A spin glass with local fields on the triangular lattice, repeating every 20 sites

The infinite triangular lattice consists of the integer points (x, y), with metric R² = x² + xy + y². Spins σ = ±1 have H = −Σ J σσ′ − Σ η σ, with bonds on the pairs at R² = 1. The couplings have periods (5,0) and (0,4). Counting x from 0 along each row, the rows y = 0 to 3 of a cell are abcde, fghij, klmno, pqrst. Two letters name a bond, which may cross into the next cell. Unless listed, J = 1 and η = 0.

Sample 1: J = −1 on ae, dh, ei, fo, gk, ij, jn, kt, os; η = −1 on h; η = 1 on n; η = −2 on t; η = 2 on d, m.
Sample 2: J = −1 on ab, aq, bq, br, cd, fg, no; η = −1 on h, t; η = −2 on i, m; η = 2 on d, j, k, o.
Sample 3: J = −1 on aj, br, ep, fo, jo, mq, qr; η = −1 on h; η = −2 on d, s, t; η = 2 on l, m.
Sample 4: J = −1 on gk, kt, lq; η = −1 on a, c, q; η = 1 on t; η = 2 on k.

Bound each sample's ground-state energy per cell, E₀, over all configurations of the infinite lattice.

Per cell, E = −S + 2W, where S is the sum of the strengths |J| and |η|, and W is that sum over the broken (positive) terms. A loop with a negative product of J, or a path [a…b] with a negative product of J and its two end fields, must break one of these terms. If such loops and paths are weighted so that those through each term add to at most its strength, their total weight is at most W. Those tried here repeat no letter, paths have at most 6 terms, and loops must close in the infinite lattice.

Sample 1 has S = 68. Its shortest candidates have 3 terms ([dt], [hm], aej, aep, cdh, dei, dhi, fgk, fjo, fko, gkl, jno, kot, kpt, nos, ost), and the best weights give W ≥ 10. Breaking ae, de, dh, dt, gk, hm, jo, ko, kp, os in every cell would pay for these, but gives klpt no break. Allowing up to 4, 5, 6 terms (46, 129, 406 candidates) gives 10, 11, 12.
The certificate puts weight 1 on dei, fko, gkl, kpt, ost, [dt], aejf, ijon, [dch], cghds, [mqajn], [mlpet]. So E₀ ≥ −68 + 2·12 = −44.
Setting σ = +1 on the whole cell breaks ae, dh, ei, fo, gk, ij, jn, kt, os, h, t (a single letter is a field), so W = 12 and E₀ = −44. The shortest loops and paths proved 83% of W. A ground state can break terms with spare strength only at zero density, and here these are ab, ap, bc, bf, bg, bq, br, cr, fg, hi, hl, hm, im, lq, mn, mr, nr, ns, pq, qr, rs.

Sample 2 has S = 74. Its shortest candidates have 3 terms ([dh], [di], [dt], [ij], [kt], [ot], abf, abq, apq, bcr, bfg, cdh, cds, fgk, jno, nos), and the best weights give W ≥ 10. Breaking aq, bc, bf, cd, di, fk, ij, no, h, t in every cell would pay for these, but gives bgcr no break. Allowing up to 4, 5 terms (57, 199 candidates) gives 25/2, 13.
The certificate puts weight 1 on apq, abf, cdh, fgk, nos, [di], [ij], [ot], bgcr, [hlk], [jnm], bcsrq, [kplm]. So E₀ ≥ −74 + 2·13 = −48.
Setting σ = +1 on the whole cell breaks ab, aq, bq, br, cd, fg, no, h, i, m, t, so W = 13 and E₀ = −48. The shortest loops and paths proved 77% of W.

Sample 3 has S = 71. Its shortest candidates have 3 terms ([hl], [hm], aej, aep, afj, bcr, ept, fko, jno, lmq), and the best weights give W ≥ 7. Breaking aj, bc, ep, fk, jn, lm, h in every cell would pay for these, but gives bgcr no break. Allowing up to 4 terms (40 candidates) gives 11.
The certificate puts weight 1 on fko, jno, [dim], [lkt]; 1/2 on afj, aej, aep, ept, [hm], [hl], bgcr, bcrq, bcsr, hlqm, lmrq, lmqp, [lpt], [mns]. So E₀ ≥ −71 + 2·11 = −49.
Setting σ = −1 on the whole cell breaks aj, br, ep, fo, jo, mq, qr, l, m, so W = 11 and E₀ = −49. The shortest loops and paths proved 64% of W.

Sample 4 has S = 66. Its shortest candidates have 3 terms ([kt], fgk, gkl, kot, kpt, lmq, lpq), and the best weights give W ≥ 3. Breaking gk, kt, lq in every cell would pay for these, but gives [afk] no break. Allowing up to 4 terms (27 candidates) gives 6.
The certificate puts weight 1 on gkl, kot, lmq, [afk], [cdt], [kpq]. So E₀ ≥ −66 + 2·6 = −54.
Setting σ = +1 on the whole cell breaks gk, kt, lq, a, c, q, so W = 6 and E₀ = −54. The shortest loops and paths proved 50% of W.

All this took 0.3 s, with the cell's loops and paths already listed.